Raising a 2-RDM bound without knowing the answer: 6 electrons in 6 orbitals of propadienone with its C1–C2 bond stretched to 2.45 Å

Propadienone (C₃H₂O, SMILES C=C=C=O, with its heavy atoms numbered from the left), with its C1–C2 bond stretched from 1.31 to 2.45 Å. Bond lengths in Å: C2–C3 1.27; C1–H6 1.08. We keep 6 electrons in 6 localized RHF/6-31G* orbitals, and freeze the other 22. Filled in the mean field: 1 = σ(C1–C2), 2 = σ(C1–H6), 3 = π(C1–C2–C3). Empty: 4 = π*(C1–C2), 5 = σ*(C1–H6), 6 = σ*(C1–C2).

H = Σ h_pq E_pq + ½ Σ (pq|rs)(E_pq E_rs − δ_qr E_ps), where E_pq = a_p†a_q + b_p†b_q, and a and b annihilate up and down electrons. Our bounds are for this finite model, defined by these rounded integrals, with h_pq = h_qp, (pq|rs) = (qp|rs) = (rs|pq) and all others zero. Repulsion integrals under 10 were replaced by their mean field. All energies are in millihartree.
h11 = −2111, h22 = −2653, h33 = −1887, h44 = −1946, h55 = −1692, h66 = −2112, h12 = −45, h15 = −20, h16 = −147, h25 = −201, h26 = −29, h34 = −155, h56 = −93
(11|11) = 420, (11|22) = 295, (11|33) = 341, (11|44) = 365, (11|55) = 282, (11|66) = 432, (22|22) = 709, (22|33) = 289, (22|44) = 352, (22|55) = 641, (22|66) = 397, (33|33) = 342, (33|44) = 362, (33|55) = 274, (33|66) = 357, (44|44) = 415, (44|55) = 332, (44|66) = 415, (55|55) = 641, (55|66) = 377, (66|66) = 518
(12|12) = 17, (13|13) = 19, (14|14) = 16, (15|15) = 14, (16|16) = 143, (23|23) = 19, (24|24) = 27, (25|25) = 152, (26|26) = 29, (34|34) = 148, (36|36) = 17, (45|45) = 16, (46|46) = 28, (56|56) = 22
(11|12) = 22, (11|15) = −13, (11|16) = −37, (11|25) = 46, (11|26) = 20, (11|34) = −36, (11|56) = 12, (22|12) = −26, (22|15) = 37, (22|16) = 121, (22|25) = 25, (22|26) = −12, (22|34) = 138, (33|12) = 10, (33|15) = −10, (33|16) = −18, (33|25) = 47, (33|34) = −26, (44|12) = 10, (44|15) = −10, (44|25) = 69, (55|12) = −27, (55|15) = 38, (55|16) = 111, (55|25) = −22, (55|26) = −11, (55|34) = 124, (55|56) = −12, (66|12) = 21, (66|15) = −11, (66|16) = 31, (66|25) = 87, (66|26) = 20, (66|34) = 25
(12|25) = 22, (12|26) = 20, (12|56) = 12, (13|46) = 20, (14|36) = 16, (15|16) = 13, (15|25) = −18, (15|34) = 12, (15|56) = 11, (16|25) = 39, (16|34) = 117, (16|56) = −16, (23|24) = 23, (23|35) = 11, (23|45) = 15, (24|35) = 14, (24|45) = 18, (25|26) = 10, (25|34) = 39, (26|56) = 19, (34|56) = −17, (35|45) = 12

We want a good lower bound on the energy E of the lowest singlet, and will compare with a trial state only at the end. The variational 2-RDM (two-electron reduced density matrix) lower bound, or bootstrap, is a semidefinite program. Its unknowns are the one- and two-body moments (expectation values), and it minimizes ⟨H⟩ under conditions that the true state meets. The moments that it finds, the minimizer, need not be those of any state. They can be taken real, and averaged over spin rotations and the changes of orbitals' signs that leave H unchanged. We start with the sum rules ⟨N⟩ = 6, ⟨E_pq N⟩ = 6⟨E_pq⟩ and ⟨S²⟩ = 0, and with ⟨O†O⟩ ≥ 0 for every O that removes two electrons (the P condition), adds two (Q) or moves one (G). At each step we try further conditions, going on to larger ones, up to a limit, if none gains much. We shortlist them by their results, and from that list keep the cheapest that gains at least two thirds as much as the best.

For orbital 1, say, n1 = E11, m1 = 2 − n1, S1 is its spin, and z1 and s1 project on zero and single occupation. Numbers are computed in floating point unless they are called proved. Proved bounds are rounded outwards. Unproved energies and gains can be off by 1 in their last digit, as we round them so that they add up. Working uses the printed numbers, an expectation value given without working uses the unrounded moments, and a 0 may be a small number rounded.

Step 1. P, Q and G give −8394.690. We show a few of the moments, rounded, in units of 10⁻⁴.
moment | meaning | minimizer
m3 | holes in π(C1–C2–C3) | 2605
n4 | electrons in π*(C1–C2) | 2556
n6 | electrons in σ*(C1–C2) | 1668
m3n4 | holes in π(C1–C2–C3) times electrons in π*(C1–C2) | 4613
m1n6 | holes in σ(C1–C2) times electrons in σ*(C1–C2) | 2713
n4n6 | electrons in π*(C1–C2) times electrons in σ*(C1–C2) | 955
S1·S3 | spin correlation of σ(C1–C2) and π(C1–C2–C3) | −386
S4·S6 | spin correlation of π*(C1–C2) and σ*(C1–C2) | −366
S1·S6 | spin correlation of σ(C1–C2) and σ*(C1–C2) | −238
E43² | a pair from π(C1–C2–C3) to π*(C1–C2) | −5796
E61² | a pair from σ(C1–C2) to σ*(C1–C2) | −4284
E61E43 | electrons from σ(C1–C2) to σ*(C1–C2) and from π(C1–C2–C3) to π*(C1–C2) | −4035

Erdahl's T1 condition is ⟨O†O + OO†⟩ ≥ 0 for any sum O of products of three annihilators. The three-body terms cancel. T2 is like T1, but for products of a creator followed by two annihilators. The negative eigenvalues of the whole T1 matrix, over spin orbitals, add up to −2491 in those units, with most weight on products of the orbitals 134 (15%), 146 (10%), 346 (9%) and 136 (8%). Those of T2 add up to −13568, led by 4†34 (4%), 6†34 (4%), 4†46 (3%) and 4†14 (3%).

To find the numbered tests, we scan thousands of simple inequalities at the minimizer, and pick a few that it breaks, favouring short ones with a large estimated gain.

(1) The spin of σ(C1–C2) can't pair fully with π(C1–C2–C3) and σ*(C1–C2) at once. They have spin j ≤ 1, and its product with a spin ½ is at least −(j + 1)/2. So S1·(S3 + S6) ≥ −s1.
⟨s1 + S1·S3 + S1·S6⟩ = 531 + (−386) + (−238) = −93, which is impossible.

(2) The spin of π*(C1–C2) can couple to σ(C1–C2) only while that holds one electron, and S1·S4 is −¾ in a singlet and ¼ in a triplet. So S1·S4 ≤ ¼ s1.
⟨¼ s1 − S1·S4⟩ = ¼(531) − 195 ≈ −62, which is impossible.

Braces limit O to some orbitals. Three sets in braces give the orbitals for each of O's three factors. Doublet or quartet limits O to that spin.
A condition's cost is its number of Lagrange multipliers: one for an equation or inequality, and r(r + 1)/2 for each spin block with r rows, which makes 2034 for P, Q and G. Its least eigenvalue is that of its matrix at the current minimizer, in the moments' units, with a row for each distinct product of operators. Its gain is the rise in the bound when we add it and solve again.
To search for good orbitals for a type of condition, we estimate the gains of many choices, solve with up to three of the most promising, and list the best. Other candidates may just take the orbitals of a numbered test. In all we solve with 15 conditions, and list 7.
condition | cost | least eigenvalue | gain
(2) for every choice of orbitals | 30 | – | 0.402
T1 on {1,3,4} | 37 | −123 | 0.651
T2 on {2,3} | 39 | −13 | 0.147
quartet T2 on {1,3,6}†{1,4}{3,4} | 45 | −76 | 1.707
(1) for every choice of orbitals | 60 | – | 0.507
T1 on {1,3}{1,3,4}{1,4,6} | 146 | −161 | 2.411
doublet T2 on {1,4,5,6}†{3}{3,4,6} | 210 | −158 | 1.143
We keep quartet T2 on {1,3,6}†{1,4}{3,4}, and the bound rises to −8392.983.

Step 2. From here on we mostly pick moments that have changed a lot, or that a test below depends on.
moment | meaning | last minimizer | minimizer
m2 | holes in σ(C1–H6) | 264 | 265
S1·S2 | spin correlation of σ(C1–C2) and σ(C1–H6) | 18 | −6
S1·S3 | spin correlation of σ(C1–C2) and π(C1–C2–C3) | −386 | −333
S1·S4 | spin correlation of σ(C1–C2) and π*(C1–C2) | 195 | 111
E61E34 | electrons from σ(C1–C2) to σ*(C1–C2) and from π*(C1–C2) to π(C1–C2–C3) | 2101 | 1985

The negative eigenvalues of T1 add up to −2157, led by 346 (8%), 136 (7%), 235 (7%) and 134 (7%). Those of T2 add up to −11165, led by 3†34 (4%), 6†34 (3%), 4†34 (3%) and 4†25 (3%).

(3) W = 2 S2·S3 + S1·S2 vanishes unless σ(C1–H6) has an unpaired electron. If only orbital 3 has one too, W ≥ −3/2, and if only 1 has, W ≥ −¾. If both have, W is ¾ in the quartet and −¾ ± ½√3 in the doublets. So, rounding down, W ≥ −(13/8) s2.
⟨(13/8) s2 + 2 S2·S3 + S1·S2⟩ = (13/8)(19) + 2(−28) + (−6) ≈ −31, which is impossible.

(4) An odd number of electrons in π(C1–C2–C3) leaves a net spin. With Y = m3 − 1 and T = 2 S2 + S3, Y + 2Tz is odd, so its square is at least 1, and averaging over rotations gives 3Y² + 4T² ≥ 3.
⟨Y²⟩ = ⟨1 − m3 + 2 z3⟩ = 10000 − 2545 + 2(1019) = 9493
⟨T²⟩ = ⟨3 s2 + ¾ s3 + 4 S2·S3⟩ = 3(19) + ¾(507) + 4(−28) ≈ 325
⟨3Y² + 4T² − 3⟩ = 3(9493) + 4(325) − 30000 = −221, which is impossible.

T2′ extends T2 by letting each of its two squares add its own single annihilators, on any of the same orbitals, to O. We can ask that a few orbitals have a positive reduced density matrix, with only the electron numbers and spins that the other orbitals can complete. Its higher moments are new unknowns, shared with any other condition on those orbitals. A density matrix has a row for each allowed state. Higher moments are chosen to make the least eigenvalue as large as possible, even where kept conditions share them.
We solve with 26 conditions, and list 10.
condition | cost | least eigenvalue | gain
(4) alone | 1 | – | 0.064
(3) alone | 1 | – | 0.087
(4) for every choice of orbitals | 30 | – | 0.066
T2 on {2,3} | 39 | −9.6 | 0.064
density matrix of {1,2,5} | 105 | −2.6 | 0.471
T1 on {1,4}{3,4}{1,3,6} | 130 | −66 | 0.622
T1 on {1,2,5,6} | 220 | −51 | 1.014
doublet T2 on {1,4,5,6}†{3,4}{3,6} | 406 | −80 | 0.394
T1 on {2,3,4,5,6} | 875 | −50 | 2.418
T2′ on {1,2,3,4,5}†{2}{4,5,6} | 1023 | −39 | 1.253
We keep T1 on {2,3,4,5,6}, and the bound rises to −8390.565.

Step 3.
moment | meaning | last minimizer | minimizer
m2 | holes in σ(C1–H6) | 265 | 245
S1·S2 | spin correlation of σ(C1–C2) and σ(C1–H6) | −6 | 17
S2·S3 | spin correlation of σ(C1–H6) and π(C1–C2–C3) | −28 | −35
S3·S6 | spin correlation of π(C1–C2–C3) and σ*(C1–C2) | 148 | 105
E61 | an electron from σ(C1–C2) to σ*(C1–C2) | 303 | 317

The negative eigenvalues of T1 add up to −1531, led by 146 (9%), 134 (9%), 346 (9%) and 125 (8%). Those of T2 add up to −7822, led by 4†34 (4%), 3†16 (3%), 3†34 (3%) and 6†34 (3%).

(5) W = 2 S2·S3 − S2·S6 vanishes unless σ(C1–H6) has an unpaired electron. If only orbital 3 has one too, W ≥ −3/2, and if only 6 has, W ≥ −¼. If both have, W is ¼ in the quartet and −¼ ± ½√7 in the doublets. So, rounding down, W ≥ −(13/8) s2.
⟨(13/8) s2 + 2 S2·S3 − S2·S6⟩ = (13/8)(23) + 2(−35) − 12 ≈ −45, which is impossible.

We solve with 14 conditions, and list 6.
condition | cost | least eigenvalue | gain
density matrix of {2,3,6} | 105 | −1.0 | 0.177
quartet T2 on {1,3,4,6} | 300 | −77 | 1.017
T1 on {1,2,3}{1,2,3}{4,5,6} | 423 | −67 | 1.016
T2 on {2,3,5} | 423 | −15 | 0.247
density matrix of {1,3,4,6} | 860 | −4.0 | 3.315
doublet T2 on {1,3,4,6}†{4,6}{1,3,4,6} | 1176 | −109 | 0.774
We keep the density matrix of {1,3,4,6}, and the bound rises to −8387.250.

Step 4.
moment | meaning | last minimizer | minimizer
n4 | electrons in π*(C1–C2) | 2514 | 2327
z2 | σ(C1–H6) empty | 111 | 113
S1·S6 | spin correlation of σ(C1–C2) and σ*(C1–C2) | −244 | −176
S2·S5 | spin correlation of σ(C1–H6) and σ*(C1–H6) | −9 | −17
E61E34 | electrons from σ(C1–C2) to σ*(C1–C2) and from π*(C1–C2) to π(C1–C2–C3) | 1972 | 1594

The negative eigenvalues of T1 add up to −1522, led by 235 (11%), 146 (11%), 245 (10%) and 136 (8%). Those of T2 add up to −7235, led by 4†34 (3%), 1†13 (3%), 1†14 (3%) and 1†25 (3%).

(6) The spin of σ(C1–H6) can't pair fully with π(C1–C2–C3) and σ*(C1–H6) at once. They have spin j ≤ 1. So S2·(S3 + S5) ≥ −s2.
⟨s2 + S2·S3 + S2·S5⟩ = 34 + (−33) + (−17) = −16, which is impossible.

We solve with 16 conditions, and list 7.
condition | cost | least eigenvalue | gain
(6) alone | 1 | – | 0.099
(6) for every choice of orbitals | 60 | – | 0.099
T2 on {2,3,5} | 423 | −8.9 | 0.111
density matrix of {1,2,5,6} | 860 | −2.0 | 2.499
doublet T2 on {1,2,5,6}†{2,5}{1,2,5,6} | 1176 | −57 | 1.081
T1 on {2,5}{1,2,3,4,6}{1,3,4,5,6} | 1411 | −57 | 1.901
quartet T2 on {2,3,5,6}†{1,2,3,4,5}{2,3,4,5,6} | 1830 | −34 | 1.339
We keep the density matrix of {1,2,5,6}, and the bound rises to −8384.751.

Step 5.
moment | meaning | last minimizer | minimizer
m1m2 | holes in σ(C1–C2) times holes in σ(C1–H6) | 238 | 79
m2n6 | holes in σ(C1–H6) times electrons in σ*(C1–C2) | 276 | 108
n5n6 | electrons in σ*(C1–H6) times electrons in σ*(C1–C2) | 242 | 92
E43² | a pair from π(C1–C2–C3) to π*(C1–C2) | −5439 | −5501
E61E34 | electrons from σ(C1–C2) to σ*(C1–C2) and from π*(C1–C2) to π(C1–C2–C3) | 1594 | 1515

The negative eigenvalues of T1 add up to −343, led by 245 (18%), 136 (10%), 235 (10%) and 146 (9%). Those of T2 add up to −2362, led by 4†34 (6%), 3†34 (4%), 5†45 (3%) and 4†25 (3%).

The Brillouin conditions are ⟨[H, E_pq]⟩ = 0, which holds in any eigenstate.
We solve with 14 conditions, and list 8.
condition | cost | least eigenvalue | gain
Brillouin conditions | 15 | – | 0.222
T1 on {1,3,4,5} | 220 | −5.7 | 0.003
density matrix of {1,4,5,6} | 860 | −0.56 | 0.578
T1 on {2,5}{1,2,3,4,6}{1,3,4,5,6} | 1411 | −28 | 0.343
doublet T2 on {1,4,5,6}†{1,3,4}{4,5,6} | 2346 | −27 | 0.145
all of T1 | 2695 | −31 | 0.711
T2′ on {1,2,3,4,5,6}†{1,3,4}{3,4,6} | 5322 | −26 | 0.216
T2 on {1,2,3,4,5,6}†{1,3,4}{2,3,4,5,6} | 14874 | −57 | 0.906
We keep all of T1, and the bound rises to −8384.040.

We stop here, as the conditions' gains have become small next to their total so far.

How much is still missing? The bound has risen by 10.650, while the sum of T2's negative eigenvalues, in units of 10⁻⁴, has gone from −13568 to −623. But that sum can't see what T2 itself misses, so a small one doesn't mean a small gap. To know, we need an upper bound.
A configuration lists the number of electrons in each orbital. The upper bound comes from a trial state, here the lowest singlet eigenvector, at −8381.321. Its main configurations, with their weights rounded down, are 222000 80.9%, 220200 8.2%, 121101 4.4%, 022002 3.5%, 020202 0.96%, 202020 0.58%. So the gap was 13.369 and is now 2.719, with 80% of it closed.

These five additions cost 5335. Leaving out each addition in turn would lose 0.000, 0.000, 2.802, 0.695 and 0.711. So T1 on {2,3,4,5,6}, for one, could now be dropped. For comparison, P, Q and G would leave 5.954 with all of T1 at a cost of 2695, or 2.787 with all of T2′ at a cost of 30201.

For the conditions that we kept, the Lagrange multipliers write H as a constant plus terms with nonnegative expectation values (a sum-of-squares certificate, too long to print). Rounding them and the trial state, checking in exact arithmetic and rounding the result outwards proves −8384.040 ≤ E ≤ −8381.320.
Evaluating the certificate in the trial state shows where the remaining gap is, rounded so as to add up: 0.024 in P, 0.006 in Q, 0.702 in G, 1.035 in the density matrix of {1,3,4,6}, 0.283 in the density matrix of {1,2,5,6} and 0.669 in all of T1. The other conditions have under 0.001 each.